A strict-correlation bound on the ground state of three electrons hopping on 5 sites of a square lattice

A finite lattice model has three spin-polarized electrons, at most one per site. The sites are A (1,0), B (0,1), C (1,1), D (1,2), E (2,2):

    A
  B C
    D E

The Coulomb pair energy 60/r is rounded to w = 60, 42, 30, 27 at squared distances r² = 1, 2, 4, 5. A neutralizing background, −(3/5)Σ_j w_ij, gives the rounded site energies v = A −95, B −103, C −133, D −115, E −94. With n_i counting the particles on site i, the Hamiltonian is Ĥ = T + Σ v_i n_i + W, where W is the total repulsion and T hops with amplitude −t = −5 along the bonds AC, BC, CD, DE. E₀ is its lowest eigenvalue.

Bounds are rounded outwards (lower ones down, upper ones up). Gaps come from the printed numbers.

The pair energies are
   B  C  D  E
A 42 60 30 27
B    60 42 27
C       60 42
D          60

Upper bounds. Without hopping, the best configuration (list of occupied sites) is BCE, with repulsion 60 + 27 + 42 = 129 and site energy −330, so E₀ ≤ −201. A trial vector from diagonalizing 10 states gives E₀ ≤ −209.11, with ⟨n⟩ = A 0.64, B 0.88, C 0.47, D 0.41, E 0.60. Gaps are relative to the 8.11 that hopping gains.

Lower bounds. For any potential u, Ĥ = (T + Σ (v_i + u_i) n_i) + (W − Σ u_i n_i). The first part describes free fermions, and is at least the sum of its lowest filled levels, which are rounded down here. The second is classical, and is at least its minimum over the 10 configurations.
1. Take u = 0. The filled levels sum to −135.63 − 115.02 − 102.24 = −352.89. The classical minimum is 96, at ABE. So E₀ ≥ −256.89 (gap 589%).
2. Take u = −v, which leaves bare hopping. The filled levels sum to −9.24 − 3.83 + 0.00 = −13.07. The classical minimum is 129 − 330 = −201, at BCE. So E₀ ≥ −214.07 (gap 61%).
3. Take the mean field of the trial occupations, Σ_{j≠i} w_ij ⟨n_j⟩, rounded and shifted: u = (9, 4, 56, 35, 0). The filled levels sum to −100.26 − 95.71 − 88.18 = −284.15. The classical minimum is 150 − 100 = 50, at ACD. So E₀ ≥ −234.15 (gap 309%).
4. Maximize over u, which is Kohn–Sham theory with the strictly correlated functional, and round: u = (1, 1, 37, 21, 0). The filled levels sum to −106.30 − 100.07 − 96.71 = −303.08. The classical minimum is 114 − 23 = 91, at ABD (tied with ACD, ACE and BCE). So E₀ ≥ −212.08 (gap 37%).

Before u is rounded, mixtures of the free ground states and of the classical minima share one density, A 0.52, B 0.94, C 0.54, D 0.50, E 0.50 (uncertified). The determinant of the filled levels is itself a trial state, with energy at most −206.9. The gap of 2.97 has two sources: the trial vector lies 1.10 above step 4's sum of levels and 1.87 above its classical minimum. Eight of the vector's likeliest configurations are
configuration | repulsion W | Σu | W − Σu above its minimum | probability
BCE | 60 + 27 + 42 = 129 | 38 | 0 | 0.280
ABD | 42 + 30 + 42 = 114 | 23 | 0 | 0.274
ABE | 42 + 27 + 27 = 96 | 2 | 3 | 0.244
BCD | 60 + 42 + 60 = 162 | 59 | 12 | 0.068
ACE | 60 + 27 + 42 = 129 | 38 | 0 | 0.059
ACD | 60 + 30 + 60 = 150 | 59 | 0 | 0.057
BDE | 42 + 27 + 60 = 129 | 22 | 16 | 0.011
ABC | 42 + 60 + 60 = 162 | 39 | 32 | 0.0043

Changing the hopping, with u optimized anew and each gap relative to that hopping's gain:
t | E₀ ≥, with u = 0 | E₀ ≥, best u | E₀ ≤ | gap
1 | −255.1 | −202.487 | −201.365 | 307%
3 | −255.7 | −207.15 | −204.53 | 74%
5 | −256.9 | −212.08 | −209.11 | 37%
10 | −262.7 | −224.76 | −221.58 | 15%
30 | −306.5 | −276.64 | −273.31 | 4.6%
100 | −486.2 | −459.39 | −455.98 | 1.3%